Smearing bounds for a quantum plasma of two species

Point charges Z fill space on a rigid background of charge density −3/(4πr_s³), with Coulomb forces, in Hartree units. We bound the ground-state energy per particle, ε, at r_s = 0.06, 0.4, 0.8 and 10.

Species | Fixed share | Z | Mass | Statistics
A | 0.1 | 2 | 1 | Fermi, two flavours
B | 0.9 | 4 | 8 | Fermi, four flavours

Bounds are rounded outwards (lower ones down, upper ones up) unless marked ≈, and each species' trial energy is rounded up. Gaps come from the printed numbers.

Following Lieb and Narnhofer, smear each charge over a radius R, with a share Q(y) of it within yR. By Newton's theorem that lowers the repulsion, and with the self-energies Z²α/R added the electrostatic energy is positive. Here α = (1 + ∫₀¹Q²/y² dy)/2. The background costs ZβR²/(2r_s³) more, with β = ∫₀¹y² dQ. The best R = r_s∛(Zα/β) bounds the potential energy by −cZ^(5/3)/r_s, where c = (3/2)∛(α²β).

(a) The density ∝ y(1 + y²)(1 − y) has Q = (105/31)y⁴ − (84/31)y⁵ + (70/31)y⁶ − (60/31)y⁷, so Q²/y² = (11025/961)y⁶ − (17640/961)y⁷ + (21756/961)y⁸ − (24360/961)y⁹ + (14980/961)y¹⁰ − (8400/961)y¹¹ + (3600/961)y¹². Then 2α = 1 + 1575/961 − 2205/961 + 7252/2883 − 2436/961 + 14980/10571 − 700/961 + 3600/12493 = 536711/412269, and β = 70/31 − 60/31 + 105/62 − 140/93 = 95/186. So ∛(α/β) = 1.084 and c ≤ 0.9006.

(b) The density ∝ y²(1 + 5y²)(1 − y³) has Q = (56/81)y⁵ + (200/81)y⁷ − (35/81)y⁸ − (140/81)y¹⁰, so Q²/y² = (3136/6561)y⁸ + (22400/6561)y¹⁰ − (3920/6561)y¹¹ + (40000/6561)y¹² − (29680/6561)y¹³ + (1225/6561)y¹⁴ − (56000/6561)y¹⁵ + (9800/6561)y¹⁶ + (19600/6561)y¹⁸. Then 2α = 1 + 3136/59049 + 22400/72171 − 980/19683 + 40000/85293 − 2120/6561 + 245/19683 − 3500/6561 + 9800/111537 + 19600/124659 = 3228242800/2727414261, and β = 40/81 + 1400/729 − 28/81 − 350/243 = 458/729. So ∛(α/β) = 0.9803 and c ≤ 0.9056.

(c) The density ∝ y(1 + 3y²)(1 − y³) has Q = (21/23)y⁴ + (42/23)y⁶ − (12/23)y⁷ − (28/23)y⁹, so Q²/y² = (441/529)y⁶ + (1764/529)y⁸ − (504/529)y⁹ + (1764/529)y¹⁰ − (2184/529)y¹¹ + (144/529)y¹² − (2352/529)y¹³ + (672/529)y¹⁴ + (784/529)y¹⁶. Then 2α = 1 + 63/529 + 196/529 − 252/2645 + 1764/5819 − 182/529 + 144/6877 − 168/529 + 224/2645 + 784/8993 = 7900242/6429995, and β = 14/23 + 63/46 − 28/69 − 252/253 = 875/1518. So ∛(α/β) = 1.021 and c ≤ 0.9022.

The uniform ball has α = β = 3/5 and c = 9/10, the best of these. Here ⟨Z^(5/3)⟩ = 0.1 × 3.17480 + 0.9 × 10.0794 = 9.38894, which one radius for all would raise to ∛(⟨Z²⟩²⟨Z⟩) = ∛(14.8² × 3.8) = 9.40666. Ideal Fermi seas bound the kinetic energy by (0.1 × 0.0977583 + 0.9 × 0.0333073)/r_s² ≈ 0.0397524/r_s². From above, fermions take the best of a Fermi sea, a polarized one and a polarized determinant of Gaussians on a bcc lattice. The species are either mixed but independent, or apart in neutral domains, and the table has each one's energy per particle.

r_s | 0.06 | 0.4 | 0.8 | 10
ε ≥, uniform balls of one radius | −130.1 | −20.92 | −10.53 | −0.8463
ε ≥, (a) | −129.9 | −20.90 | −10.51 | −0.8452
ε ≥, (b) | −130.7 | −21.01 | −10.57 | −0.8499
ε ≥, (c) | −130.2 | −20.93 | −10.53 | −0.8467
ε ≥, uniform balls with R ∝ ∛Z | −129.8 | −20.88 | −10.51 | −0.8447
A mixed | 18.1 (sea) | −0.75 (sea) | −0.65 (crystal) | −0.0912 (crystal)
B mixed | −77.9 (crystal) | −18.08 (crystal) | −9.64 (crystal) | −0.8542 (crystal)
ε ≤, mixed | −68.3 | −16.34 | −8.74 | −0.7779
A apart | 169.2 (sea) | 0.72 (sea) | −0.73 (sea) | −0.2171 (crystal)
B apart | −78.7 (crystal) | −18.37 (crystal) | −9.80 (crystal) | −0.8694 (crystal)
ε ≤, apart | −53.9 | −16.46 | −8.89 | −0.8041
best gap/(0.9⟨Z^(5/3)⟩/r_s) | 44% | 21% | 15% | 4.8%